A two-dimensional donor in a lens-shaped cavity

Hard parabolas keep an electron to r + z < 3 and r − z < 4, with H = −½∇² − 1/r, in effective atomic units. Enclose E, the lowest level that is odd in y, in the continuum (y, z) plane.

Bounds are rounded outwards (lower ones down, upper ones up), as are the least and greatest ratios before they are added. Gaps come from the printed numbers.

The cavity runs from z = −2 to 1.5, so the free atom gives E ≥ −2/9. The disc of radius 1.5 about the nucleus fits inside, so a local-energy bound in it gives E ≤ 1.848. The disc of radius 3.5 contains the cavity, so a local-energy bound in it gives E ≥ −0.0409.

With ξ = r + z, η = r − z and ψ = y f(ξ)g(η), r(H − ε)ψ/ψ = α(ξ) + β(η) − 1, where
  αf = −ξf″ − 1.5f′ − ½εξf,
  βg = −ηg″ − 1.5g′ − ½εηg.
For positive f and g that vanish at the wall, min α + min β ≥ 1 proves E ≥ ε, and max α + max β ≤ 1 proves E ≤ ε, since (H − ε)ψ/ψ then has one sign (Barta). Put ξ = 3t in f and η = 4t in g, with derivatives in t from now on. When a quotient's numerator and denominator are expanded in t^j(1 − t)^(n − j), it is a weighted mean of the ratios of their coefficients.

At ε = 0.4:
  αf = −(1/3)t f″ − 0.5f′ − 0.6t f, and a finite α needs f″(1) = −(3/2)f′(1),
  f = (1 − t)(20 − 6t − 3t² + t³) = 20 − 26t + 3t² + 4t³ − t⁴,
  α = (13 − 4t − 2.4t² + 1.8t³ − 0.6t⁴)/(20 − 6t − 3t² + t³),
  with ratios 13/20 ≈ 0.6500, 48/74 ≈ 0.6486, 63.6/99 ≈ 0.6424, 37/57 ≈ 0.6491, 7.8/12 ≈ 0.6500.
  βg = −0.25t g″ − 0.375g′ − 0.8t g, and a finite β needs g″(1) = −(3/2)g′(1),
  g = (1 − t)(23 − 9t² + 2t³) = 23 − 23t − 9t² + 11t³ − 2t⁴,
  β = (8.625 + 1.475t − 9t² + 7.2t³ − 1.6t⁴)/(23 − 9t² + 2t³),
  with ratios 8.625/23 ≈ 0.3750, 35.975/92 ≈ 0.3910, 47.175/129 ≈ 0.3657, 28.125/76 ≈ 0.3701, 6.7/16 ≈ 0.4188.
Since 0.642 + 0.365 > 1, E ≥ 0.4.

At ε = 0.45:
  αf = −(1/3)t f″ − 0.5f′ − 0.675t f,
  f = (1 − t)(13 − 3t − 3t² + t³) = 13 − 16t + 4t³ − t⁴,
  α = (8 − 0.775t − 3.975t² + 2.025t³ − 0.675t⁴)/(13 − 3t − 3t² + t³),
  with ratios 8/13 ≈ 0.61538, 31.225/49 ≈ 0.63724, 41.7/66 ≈ 0.63182, 23.75/38 ≈ 0.62500, 4.6/8 ≈ 0.57500.
  βg = −0.25t g″ − 0.375g′ − 0.9t g,
  g = (1 − t)(22 + 2t − 9t² + t⁴) = 22 − 20t − 11t² + 9t³ + t⁴ − t⁵,
  β = (7.5 + 1.45t − 4.175t² + 1.225t³ − 0.9t⁵)/(22 + 2t − 9t² + t⁴),
  with ratios 7.5/22 ≈ 0.34091, 38.95/112 ≈ 0.34777, 76.625/219 ≈ 0.34989, 72.4/205 ≈ 0.35317, 33.225/92 ≈ 0.36114, 5.1/16 ≈ 0.31875.
Since 0.6373 + 0.3612 < 1, E ≤ 0.45.

Polynomials fitted to flatten α and β do better, and are checked exactly. Numerical solutions guide the fits and each ε. The ranges are taken at ε ≈ E, and gaps are relative to the rise 0.647 above the free level. Degree 2 gave no enclosure.
degree | range of α | range of β | lower | upper | relative gap | seconds
3 | 0.099 | 0.13 | 0.34 | 0.64 | 0.46 | 0.2
4 | 8.4e-4 | 0.014 | 0.417 | 0.432 | 0.023 | 0.1
6 | 7.5e-6 | 9.8e-5 | 0.42498 | 0.42509 | 1.7e-4 | 0.1
8 | 2.9e-8 | 3.8e-7 | 0.42503335 | 0.42503375 | 6.2e-7 | 0.2
11 | 4.4e-12 | 6.8e-11 | 0.425033550725 | 0.425033550797 | 1.1e-10 | 0.2
α and β approach the separation constants 0.6367 and 0.3633 (uncertified).

Varying the limit on r + z:
limit on r + z | lower | upper
2.1 | 0.84723 | 0.84724
2.7 | 0.53169 | 0.53170
3 | 0.42503 | 0.42504
4.2 | 0.17230 | 0.17231